Stretching zero-point energy of HSCl

Consider the 2 bonds of HSCl, leaving out all other motion: 1 is S–Cl (2.053 Å, a = 1.52 Å⁻¹); 2 is S–H (1.344 Å, a = 1.76 Å⁻¹). With Δrᵢ a bond's extension and aᵢ its Morse parameter, let xᵢ = aᵢΔrᵢ ∈ ℝ, pᵢ = −i∂/∂xᵢ and yᵢ = 1 − exp(−xᵢ). Wilson's kinetic matrix and B3LYP/def2-TZVPP force constants, rounded and without couplings under 0.4%, give symmetric matrices g and f. In cm⁻¹, H = p·gp + y·fy, with

p·gp = 2.33p₁² + 53.4p₂² − 0.29p₁p₂,
y·fy = 29600y₁² + 33200y₂².

Bound its lowest eigenvalue E. All claims are about this model, not about experiment.

Bounds, including any figure marked "at least" or "at most", are rounded outwards (lower ones down, upper ones up); within lower bounds, ε and d·η/2 are rounded up, and the bonds' energies down. The percentages below come from the printed numbers.

Uncoupled, each bond would be a Morse oscillator with energy √(gᵢᵢfᵢᵢ) − gᵢᵢ/4, in all 262.03509 + 1318.14540 = 1580.18049. Since |2gᵢⱼpᵢpⱼ| ≤ ε(gᵢᵢpᵢ² + gⱼⱼpⱼ²) for ε = |gᵢⱼ|/√(gᵢᵢgⱼⱼ), and likewise for f, paying for the cross terms leaves the shares (0.987, 0.987) of the gᵢᵢ and (1, 1) of the fᵢᵢ. So E ≥ 260.33 + 1309.63 = 1569.96, and with one quantum in bond 1 the next level is at least 2087.17.

Completing a square with any vector field F(x) gives p·gp ≥ div F − F·g⁻¹F. Take F = N(y − η) for a matrix N with diagonal d, so that div F = Σdᵢ(1 − yᵢ), and put η = f⁻¹d/2. What remains is a quadratic form, and

E ≥ tr N − d·η/2 whenever f − Nᵀg⁻¹N ⪰ 0.

For N = diag(258.8, 1327.5) that matrix has the pivots 849, 4.59, and E ≥ 1586.3 − 13.84. The choice N = √(gf) makes the matrix vanish. Its trace is half the sum of the harmonic frequencies 525.2, 2663.0, which before their rounding is at least 1594.094458. It has d = (262.60, 1331.49) and η = (0.00444, 0.0201), whose unrounded values give d·η/2 ≤ 13.932371. A rounded version that passes the test exactly is N = [262.6, −3.02; −2.69, 1331.49], which gives 1580.1576.

From above, take the product of exp(−bᵢ(1 − mᵢ)xᵢ + bᵢyᵢ), with b = (112.7, 24.93) and means ⟨y⟩ = m = (0.00444, 0.0201). Its energy is 782.9644 (kinetic) + 783.2196 (variances) + 13.9967 (m·fm). Ritz's method multiplies it by polynomials in y. Each distance below is to the best opposite bound, 1580.162127 or 1580.162128, relative to the anharmonic correction 13.932371.

method | bound | distance | time
N diagonal | ≥ 1572.46 | 55% | 20 ms
N full (4 entries) | ≥ 1580.162087 | 0.00029% | 3 ms
degree 0 (1 function) | ≤ 1580.181 | 0.14% | 10 ms
degree 2 (6 functions) | ≤ 1580.16242 | 0.0021% | 9 ms
degree 4 (15 functions) | ≤ 1580.162128 | 7.2×10⁻⁶% | 10 ms
degree 6 (28 functions) | ≤ 1580.162128 | 7.2×10⁻⁶% | 10 ms

Temple's inequality, with the variance 4.638×10⁻⁵ at degree 6 and the next level's bound 2087.17, gives E ≥ 1580.162127. That beats the full N. So 1580.162127 ≤ E ≤ 1580.162128 for HSCl, and the uncoupled value is too high by at least 0.018.

Relative to the diagonal, bonds 1 and 2 are coupled by −0.013 in g and 0 in f, and their y's have correlation −0.005 in the Ritz state. Ignoring it costs at most 7.8 from below (N diagonal) and at most 0.019 from above (a product).

For other masses, recalculate the full N, and the Ritz value at degree 6 with b and m adapted to the new g. A deuteron on bond 2 makes g₂₂ = 27.51 and 1210.8080 ≤ E ≤ 1210.8082.

Gaps and ratios use the printed bounds unless stated. Intermediate decimals and uncertified values are each rounded from full precision. The final lower bound is from Temple's inequality. The rounded N that is printed proves less.